A dilute three-dimensional Bose gas with a hard core and two repulsive steps

Spinless bosons fill space, with ħ = mass = 1 and a pair potential v(r) that is infinite for r < 0.5, 25 up to r = 0.9, 9 up to r = 1 and 0 beyond. We bound the ground-state energy per particle, e, in the thermodynamic limit, at the densities n = 0.0005, n = 10⁻⁷, n = 2×10⁻¹¹ and n = 10⁻¹⁸.

Bounds on e are rounded outwards (lower ones down, upper ones up), and the gaps between them come from the printed numbers. Each k² is rounded down.

Solve ∇²f = vf outwards, with sinh(κr)/r and cosh(κr)/r, κ = √v: κ = 5 gives f′/f = 4.075 at r = 0.9 and κ = 3 gives f′/f = 3.031 at r = 1. Matching 1 − a/r gives the scattering length a = 3.031/4.031 = 0.7519. Energies marked * are in units of the dilute limit, 2πna.

Dyson's lemma. If −∇²f + vf = k²f has f > 0 and f′ ≥ 0 up to R, then integrating along rays in the other particles' Voronoi cells gives H ≥ k²X/2, where X counts the particles with a neighbour within R. The others form a packing, so their share is at most √2/(nR³) (Hales), and e ≥ k²(1 − share)/2.

From above, take such an f with f′(b) just above 0, scaled to 1 from b on. Its product over pairs has e = (n/2)∫g(v − ½∇²ln f) (Jackson–Feenberg). The bracket is nonnegative, and as f ≤ 1 the pair distribution obeys g ≤ f²/(1 − h)², with h = n∫(1 − f²). So e ≤ e₂/(1 − h)², where e₂ = (n/2)∫(f′² + vf²).

Quantity | n = 0.0005 | n = 10⁻⁷ | n = 2×10⁻¹¹ | n = 10⁻¹⁸
na³ | 0.000213 | 4.25×10⁻⁸ | 8.50×10⁻¹² | 4.25×10⁻¹⁹
R | 17 | 310 | 5500 | 1.5×10⁶
k² | 0.000498 | 7.6×10⁻⁸ | 1.35×10⁻¹¹ | 6.68×10⁻¹⁹
packed share | 0.5757 | 0.475 | 0.425 | 0.419
e* ≥ | 0.0447 | 0.0422 | 0.0410 | 0.0410
b | 6 | 100 | 2000 | 500000
h | 0.0363 | 0.00190 | 0.000151 | 4.73×10⁻⁷
e₂* | 1.1725 | 1.0091 | 1.00045 | 1.0000
e* ≤ | 1.2625 | 1.0130 | 1.0008 | 1.0001

Cells (Lieb–Yngvason). In Neumann cells of side ℓ, keep a share η of the kinetic energy, with gap Δ = ηπ²/(2ℓ²), and turn the rest into UX, with U = (1 − η)k²/2. In the constant state |0⟩ of p particles, let q be the chance that a pair is within R, and q₀ ≤ 1 its value without walls. Then ⟨X⟩ ≥ x = p(q/q₀)(1 − (1 − q₀)^(p−1)), and counting pairs gives ⟨X²⟩/⟨X⟩ ≤ w = min(p, p(p − 1)q[2 + (p − 2)(4q₀ + (p − 3)q)]/x). Since X ≥ X|0⟩⟨0|X/⟨X⟩, the cell's energy Eₚ is at least the smaller root of E² − (Δ + Uw)E + ΔUx, and E₁ = 0. If Eₚ ≥ μp − c up to a p at which Eₚ ≥ μp, superadditivity extends that to all p, and e ≥ μ − c/(nℓ³). The tables show a few p, and their x, w and Eₚ* use unrounded inputs.

n = 0.0005: ℓ = 16, R = 6.5, k² = 0.0102 and η = 0.53 give Δ* = 4.33, U* = 1.01 and q = 0.1694. Take μ* = 0.2379.
p | 2 | 4 | 6
x | 0.3389 | 1.516 | 2.924
w | 2.000 | 4.000 | 6.000
Eₚ* | 0.2434 | 0.8874 | 1.428
Eₚ* − μ*p | −0.2324 | −0.0642 | 0.0006
The worst of all p ≤ 6 is p = 1, so e* ≥ 0.2379 − 0.2379/2.048, which certifies 0.121.

n = 10⁻⁷: ℓ = 340, R = 90, k² = 0.00000314 and η = 0.28 give Δ* = 25.3, U* = 2.39 and q = 0.05658. Take μ* = 0.5673.
p | 2 | 3 | 10 | 16
x | 0.1132 | 0.3263 | 3.765 | 8.188
w | 2.000 | 2.404 | 10.00 | 16.00
Eₚ* | 0.2294 | 0.6497 | 5.174 | 9.097
Eₚ* − μ*p | −0.9052 | −1.0522 | −0.499 | 0.0202
The worst of all p ≤ 16 is p = 3, so e* ≥ 0.5673 − 1.0522/3.9304, which certifies 0.299.

n = 2×10⁻¹¹: ℓ = 8600, R = 1100, k² = 1.69×10⁻⁹ and η = 0.15 give Δ* = 106, U* = 7.60 and q = 0.007558. Take μ* = 1.058.
p | 2 | 6 | 12 | 24 | 36
x | 0.01512 | 0.2228 | 0.9551 | 3.793 | 8.232
w | 2.000 | 2.270 | 3.166 | 6.888 | 13.50
Eₚ* | 0.1006 | 1.474 | 6.213 | 22.49 | 39.12
Eₚ* − μ*p | −2.0154 | −4.874 | −6.483 | −2.902 | 1.032
The worst of all p ≤ 36 is p = 12, so e* ≥ 1.058 − 6.483/12.72112, which certifies 0.548.

n = 10⁻¹⁸: ℓ = 4.5×10⁶, R = 200000, k² = 2.81×10⁻¹⁶ and η = 0.037 give Δ* = 1910, U* = 28.6 and q = 0.0003496. Take μ* = 1.695.
p | 2 | 45 | 90 | 233 | 376
x | 0.0006993 | 0.6868 | 2.756 | 18.12 | 46.06
w | 2.000 | 2.716 | 4.884 | 21.82 | 54.93
Eₚ* | 0.01944 | 19.08 | 76.38 | 483.0 | 1024
Eₚ* − μ*p | −3.37056 | −57.195 | −76.17 | 88.065 | 386.68
The worst of all p ≤ 376 is p = 90, so e* ≥ 1.695 − 76.17/91.125, which certifies 0.859.

Result | n = 0.0005 | n = 10⁻⁷ | n = 2×10⁻¹¹ | n = 10⁻¹⁸
e* ≥, cells reoptimized for Temple's Ux(Δ − Uw)/(Δ − Ux) | 0.0693 | 0.266 | 0.533 | 0.858
best gap/upper bound | 90% | 70% | 45% | 14%